Effective mass along ∇z from the ground state's density, in a tetragonal lattice with space group P4

In the infinite continuum, H = −∇² + (∇²√ρ)/√ρ has ground state √ρ, where

ρ = 1 − 0.2 C₁ + 0.25 C₂ − 0.3 C₃
C₁ = cos z
C₂ = cos x cos y sin z
C₃ = cos(2x + y) + cos(x − 2y)

The coordinates are the phases of the reciprocal basis vectors, in which ∇² = ∂x² + ∂y² + 1.5∂z². For small k along ∇z the lowest band is φ|k|². Bound φ = m/m*, which is also a mean-field condensate's superfluid fraction at this density.

Bounds are rounded outwards (lower ones down, upper ones up). Percentages come from the printed numbers.

For periodic u, the state √ρ exp(iκ(z + u)) has energy κ²J, where J = ⟨ρ|∇(z + u)|²⟩ is a mean over the cell. The best u is exact to order κ², so φ = min J/1.5. Subdividing the cell proves 0.07 ≤ ρ ≤ 1.93, so φ ≥ 0.07. By Cauchy–Schwarz, any conserved current also gives a lower bound. A uniform one gives φ ≥ 1/⟨1/ρ⟩ ≥ 0.84, and straight streamlines (Leggett) the mean of each line's harmonic mean, φ ≥ 0.96. At fixed z, ρ averages to 1 − 0.2 cos z, so the best u(z) gives the harmonic mean of that, φ ≤ 0.980.

Any u has a residual r = ∇·ρ∇(z + u), and correcting it would lower J by exactly ⟨r (−∇·ρ∇)⁻¹ r⟩. Replacing ρ there by its extremes puts the minimum between J − R/0.07 and J − R/1.93, where R = ⟨r (−∇²)⁻¹ r⟩. These twelve waves are needed, with −∇²f = tf:

wave | t | mean square
f₁ = sin z | 1.5 | 1/2
f₂ = cos x cos y cos z | 3.5 | 1/8
f₃ = cos x cos y | 2 | 1/4
f₄ = cos x cos z + cos y cos z | 2.5 | 1/2
f₅ = sin 2z | 6 | 1/2
f₆ = cos(2x + y) sin z + cos(x − 2y) sin z | 6.5 | 1/2
f₇ = cos(2x − y) cos z + cos(x + 2y) cos z | 6.5 | 1/2
f₈ = cos x cos y cos 2z | 8 | 1/8
f₉ = cos 2x sin 2z + cos 2y sin 2z | 10 | 1/2
f₁₀ = cos 3x cos z + cos 3y cos z | 10.5 | 1/2
f₁₁ = cos 2x cos 2y sin 2z | 14 | 1/8
f₁₂ = cos(3x + 2y) cos z + cos(2x − 3y) cos z | 14.5 | 1/2

∇z·∇C₁ = −1.5 f₁, ∇z·∇C₂ = 1.5 f₂ and ∇z·∇C₃ = 0. So u = 0 has r = 0.3 f₁ + 0.375 f₂ and R = 0.3²×(1/2)/1.5 + 0.375²×(1/8)/3.5 ≈ 0.03502, giving 0.666 ≤ φ ≤ 0.988, which gains nothing from below. Next vary u in f₁ and f₂.

−∇·(C₁∇f₁) = (3/2) f₅
−∇·(C₂∇f₁) = −(3/2) f₈
−∇·(C₃∇f₁) = (3/2) f₆
−∇·(C₁∇f₂) = f₃ + (5/2) f₈
−∇·(C₂∇f₂) = (3/8) f₅ + (5/8) f₉ + (7/8) f₁₁
−∇·(C₃∇f₂) = (1/8) f₄ + (5/8) f₇ + (9/8) f₁₀ + (13/8) f₁₂

With coefficients c₁ and c₂, J = 1.5 − 0.3 c₁ − 0.09375 c₂ + 0.75 c₁² + 0.4375 c₂². Near its minimum, u = 0.2 f₁ + 0.11 f₂ has J ≈ 1.4650 and
r = −0.01 f₂ + 0.022 f₃ + 0.004125 f₄ + 0.0496875 f₅ + 0.09 f₆ + 0.020625 f₇ + 0.13 f₈ − 0.0171875 f₉ + 0.037125 f₁₀ − 0.0240625 f₁₁ + 0.053625 f₁₂.
Then R ≈ 0.00138 (its largest parts being 45% from f₆, 19% from f₈ and 15% from f₅), so 0.963 ≤ φ ≤ 0.977. The best u has the symmetry of ∇z·∇ρ, and all such waves up to a cutoff give:

symmetrized waves in u | J/1.5 ≤ | φ ≥ | φ ≤ | width/(1 − φ) | time
8 with t ≤ 3.5 | 0.977 | 0.964 | 0.977 | 53% | 1 ms
19 with t ≤ 6.5 | 0.9761 | 0.9709 | 0.9759 | 20% | 1 ms
43 with t ≤ 13 | 0.9758 | 0.9740 | 0.9757 | 7.0% | 2 ms
99 with t ≤ 23 | 0.97559 | 0.97537 | 0.97558 | 0.86% | 2 ms
220 with t ≤ 39.5 | 0.975569 | 0.975521 | 0.975567 | 0.19% | 5 ms
432 with t ≤ 63 | 0.9755639 | 0.9755561 | 0.9755636 | 0.031% | 13 ms

So 1.0250484 ≤ m*/m ≤ 1.0250564. Second order in ρ − 1 gives 1 − 0.03502/1.5, which is provably too high, by about 4.5% of 1 − φ. Along ∇x, φ lies in [0.9476, 0.9489], so that direction is heavier.

Changing the modulation gives:

ρ | second order | certified φ
1 − 0.1 C₁ + 0.125 C₂ − 0.15 C₃ | 0.9942 | [0.9941, 0.9942]
1 + 0.25 C₂ − 0.3 C₃ | 0.9967 | [0.9964, 0.9965]
1 − 0.2 C₁ − 0.3 C₃ | 0.9800 | [0.9792, 0.9793]
1 − 0.2 C₁ + 0.25 C₂ | 0.9767 | [0.9762, 0.9763]